Lowest level of an octomino with repulsive, free and hard walls

· · · A ·
B C D E ·
F · · G H

In the union of these 8 unit squares, a particle has the energy ∫|∇ψ|² + ∮αψ², so that ∂ψ/∂n + αψ = 0 on the boundary. Here α = ∞ (hard, ψ = 0) along the bottom of F and the right of AE; α = 0 (free, or Neumann) along the bottom of CD, the left of G and the bottom of GH; and α = 1 on every other wall. Bound the lowest eigenvalue λ, in the continuum. Where is the coarse lower bound's slack?

Bounds are rounded outwards (lower ones down, upper ones up). Gaps come from the printed bounds.

Along a straight run of squares, the energy per unit probability is at least the lowest level of an interval with the same length and end coefficients.

direction | runs | length | α at the ends | level ≥
along x | A | 1 | 1, ∞ | 4.115
along x | BCDE | 4 | 1, ∞ | 0.412
along x | F | 1 | 1, 1 | 1.707
along x | GH | 2 | 0, 1 | 0.289
along y | AEG | 3 | 0, 1 | 0.157
along y | BF | 2 | 1, ∞ | 1.309
along y | C, D, H | 1 | 0, 1 | 0.740

No square's two runs are cheaper than G's, so slicing gives λ ≥ 0.446.

From above, try a piecewise bilinear ψ with these corner values:

 ·  ·  ·  1  0  ·
 5 10 13  8  0  ·
 6 11 20 15  0  4
 0  0  · 13 12  4

Summed over A to H, ∫|∇ψ|² = (244 + 156 + 348 + 444 + 916 + 496 + 730 + 384)/6 = 1859/3 and ∫ψ² = (292 + 2382 + 6726 + 7278 + 1636 + 892 + 3916 + 1056)/36 = 12089/18. The integral of ψ² is 1297/3 where α = 1. So λ ≤ 18936/12089 ≤ 1.567.

Hersch's method gives each shared edge its own number p, and adds p∫ψ² over that edge to the energy on one side and −p∫ψ² on the other, which changes nothing in total. Each square then separates into intervals with these Robin coefficients at their ends (α at walls), and λ is at least the lowest square's level. The table gives each interval's two coefficients and its ground state, with rounded constants and coordinates measured within the square, and adds up the exact levels, each rounded down.

square | x ends: ground state | y ends: ground state | level ≥
A | (1, ∞): sin(2.03(1−x)) | (−1.7, 1): cosh(1.73(1−y) + 0.66) | 4.115 − 2.989 = 1.126
B | (1, −0.9): sinh(0.881x + 1.4) | (1.2, 1): cos(1.36y − 0.72) | −0.776 + 1.844 = 1.068
C | (0.9, −0.2): cos(0.648x − 0.95) | (0, 1): cos(0.860y) | 0.419 + 0.740 = 1.159
D | (0.2, 0.1): cos(0.539x − 0.36) | (0, 1): cos(0.860y) | 0.290 + 0.740 = 1.030
E | (−0.1, ∞): sin(1.50(1−x)) | (−1.1, 1.7): sinh(1.03(1−y) + 0.71) | 2.263 − 1.070 = 1.193
F | (1, 1): cos(1.31x − 0.65) | (∞, −1.2): sinh(0.790y) | 1.707 − 0.625 = 1.082
G | (0, 0.3): cos(0.522x) | (0, 1.1): cos(0.890y) | 0.272 + 0.792 = 1.064
H | (−0.3, 1): sin(0.568(1−x) + 0.52) | (0, 1): cos(0.860y) | 0.322 + 0.740 = 1.062

Hence λ ≥ 1.030, set by D. Subdividing tightens this. Each row below uses the optimal p on its grid for the lower bound, and Rayleigh–Ritz with piecewise biquadratic functions for the upper one. Graded parts grow as 1:3:5:… from both ends.

parts per side | numbers p | functions | lower | upper | gap/upper | time
1 | 7 | 43 | 1.079 | 1.323 | 18% | 5 ms
2 equal | 46 | 151 | 1.129 | 1.290 | 12% | 10 ms
4 graded | 220 | 559 | 1.184 | 1.258 | 5.9% | 20 ms
8 graded | 952 | 2143 | 1.214 | 1.246 | 2.6% | 60 ms
16 graded | 3952 | 8383 | 1.227 | 1.241 | 1.1% | 0.3 s

With undivided squares, the best p makes all 8 levels equal, and their Lagrange multipliers act as probabilities. On the best trial state the 8 inequalities have a total slack of 1.241 − 1.079 ≈ 0.16. The shares, uncertified, are:

square | multiplier | trial probability | slack
G | 41.1% | 35.2% | 40.9%
D | 15.9% | 20.0% | 6.7%
H | 22.5% | 16.2% | 21.0%
C | 9.6% | 14.9% | 2.2%
E | 7.7% | 7.9% | 24.1%
B | 2.3% | 4.1% | 1.6%
F | 0.5% | 1.0% | 2.6%
A | 0.4% | 0.7% | 0.9%